Magnetization steps of spins 1/2 and 3/2 on a strip of 5 edge-sharing triangles

Sites 1, 3, 4, 5, 7 have spin s = 3/2; sites 2, 6 have spin s = 1/2. H = Σ J Sᵢ·Sⱼ over 11 bonds:
J = 3 on 1–3, 3–4, 3–5, 4–5, 5–7
J = 1 on 1–2, 2–3, 2–4, 4–6, 5–6, 6–7
Bound the lowest energy E(S) of each total spin. With M the total Sᶻ, which M are provably the ground state's in H − hM?

Bounds on E(S) are rounded outwards (lower ones down, upper ones up), and the largest ε is rounded up. Gaps, steps and percentages come from the printed numbers.

The polarized state has E(17/2) = 6×0.75 + 5×6.75 = 38.25. A magnon Σ uᵢS⁻ᵢ lowers this by ε if εuᵢ = Σⱼ J sⱼ(uᵢ − uⱼ). Here Σⱼ J sⱼ is 5 on {1,7}, 4.5 on {2,6}, 14 on {3,5} and 10 on {4}, which leads to ε(ε − 5)(ε − 7)(ε − 17)(ε³ − 28ε² + (353/2)ε − 1203/4) = 0. The largest ε is the top root of ε³ − 28ε² + (353/2)ε − 1203/4, just under 19.8844. With each spin split into 2s spins 1/2, magnons are bosons whose hard cores and SᶻSᶻ repulsion (J > 0) only raise the energy, so E(17/2 − k) ≥ 38.25 − 19.8844k, and ε is the saturation field.

For S = 7/2, split H − 3.5M into solvable pieces, whose minima add up to a lower bound. S(A) sums the spins on the sites A, and a ⊗ b → c gives the sizes of two spins and of their sum. M′ is a piece's own M:
  2 S₁·S₃ − 2M′ is least at 3/2 ⊗ 3/2 → 0: 2×(−3.75) − 2×0 = −7.5; likewise S₅·S₇
  0.75 S₂·S₄ − 1.5M′ is least at 1/2 ⊗ 3/2 → 1: 0.75×(−1.25) − 1.5×1 = −2.4375; likewise S₄·S₆
  0.25 S₄·S(2,6) − 0.5M′ is least at 3/2 ⊗ 1 → 3/2: 0.25×(−1) − 0.5×(3/2) = −1
  0.5 S(1,2,3)² − 1.5M′ is least at spin 1/2: 0.5×0.75 − 1.5×(1/2) = −0.375; likewise S(5,6,7)²
  1.5 S(3,4,5)² is least at spin 1/2: 1.5×0.75 = 1.125
Bonds in several pieces get their full J: 2 + 1 = 3 on 1–3; 0.75 + 0.25 = 1 on 2–4 (and bonds equivalent by symmetry). The pieces' fields total 2 + 1.5 = 3.5 on 1, 3, 5, 7; 2×1.5 + 0.5 = 3.5 on 2, 4, 6. Subtract the squares' s(s+1) terms, 25.125. The sum is −2×7.5 − 2×2.4375 − 1 − 2×0.375 + 1.125 − 25.125 = −45.625, so at M = S, E(S) ≥ −45.625 + 3.5S.

A moment bound minimizes ⟨H⟩ requiring only ⟨O†O⟩ ≥ 0 for spin polynomials O of a given degree (at degree 3, scalars and vectors on connected sites), and that S² acts as S(S+1) in the moments used. From degree 2 it also uses two facts about a sector's lowest state: ⟨[H, Sᵢ·Sⱼ×Sₖ]⟩ = 0, and ⟨[O, [H, O]]⟩ ≥ 0 for O = Σ c Sᵢ·Sⱼ. At S = 7/2 the sizes are 12 (<0.1 s), 114 (<0.1 s) and 442 (0.3 s) moments. Certified bounds on E(S), with the pieces retuned for each S:
S | multiplets | magnons ≥ | pieces ≥ | degree 1 ≥ | degree 2 ≥ | degree 3 ≥ | trial ≤
15/2 | 6 | 18.365 | 15.250 | −3.672 | 18.287 | 18.365 | 18.366
13/2 | 19 | −1.519 | −4.750 | −16.845 | 1.499 | 1.685 | 1.687
11/2 | 44 | −21.404 | −18.750 | −26.602 | −12.035 | −11.717 | −11.708
9/2 | 80 | −41.288 | −29.387 | −32.853 | −22.017 | −21.685 | −21.669
7/2 | 116 | −61.172 | −33.375 | −36.696 | −28.471 | −28.152 | −28.129
5/2 | 136 | −81.057 | −36.875 | −39.599 | −31.888 | −31.292 | −31.008
3/2 | 124 | −100.941 | −39.250 | −41.633 | −33.985 | −33.465 | −33.247
1/2 | 74 | −120.826 | −40.750 | −42.836 | −34.985 | −34.607 | −34.591

Relative to the spectrum's width, about 38.25 + 34.591 = 72.841, the worst gaps to the trial energies are 118% for magnons (at S = 1/2), 11% for pieces (at S = 9/2), 30% for degree 1 (at S = 15/2), 1.2% for degree 2 (at S = 5/2) and 0.39% for degree 3 (at S = 5/2).

M = S is lowest wherever its trial energy − hS is below the lower bound − hS′ of every other spin S′. That proves these steps below saturation:
  M = 1/2 between h = 0 and −33.465 + 34.591 = 1.126
  M = 3/2 between h = −33.247 + 34.607 = 1.36 and −31.292 + 33.247 = 1.955
  M = 5/2 between h = −31.008 + 33.465 = 2.457 and −28.152 + 31.008 = 2.856
  M = 7/2 between h = −28.129 + 31.292 = 3.163 and −21.685 + 28.129 = 6.444
  M = 9/2 between h = −21.669 + 28.152 = 6.483 and −11.717 + 21.669 = 9.952
  M = 11/2 between h = −11.708 + 21.685 = 9.977 and 1.685 + 11.708 = 13.393
  M = 13/2 between h = 1.687 + 11.717 = 13.404 and 18.365 − 1.687 = 16.678
  M = 15/2 between h = 18.366 − 1.685 = 16.681 and 38.25 − 18.366 = 19.884
The widest of these, at 9/17 of the full M, spans 17% of the saturation field.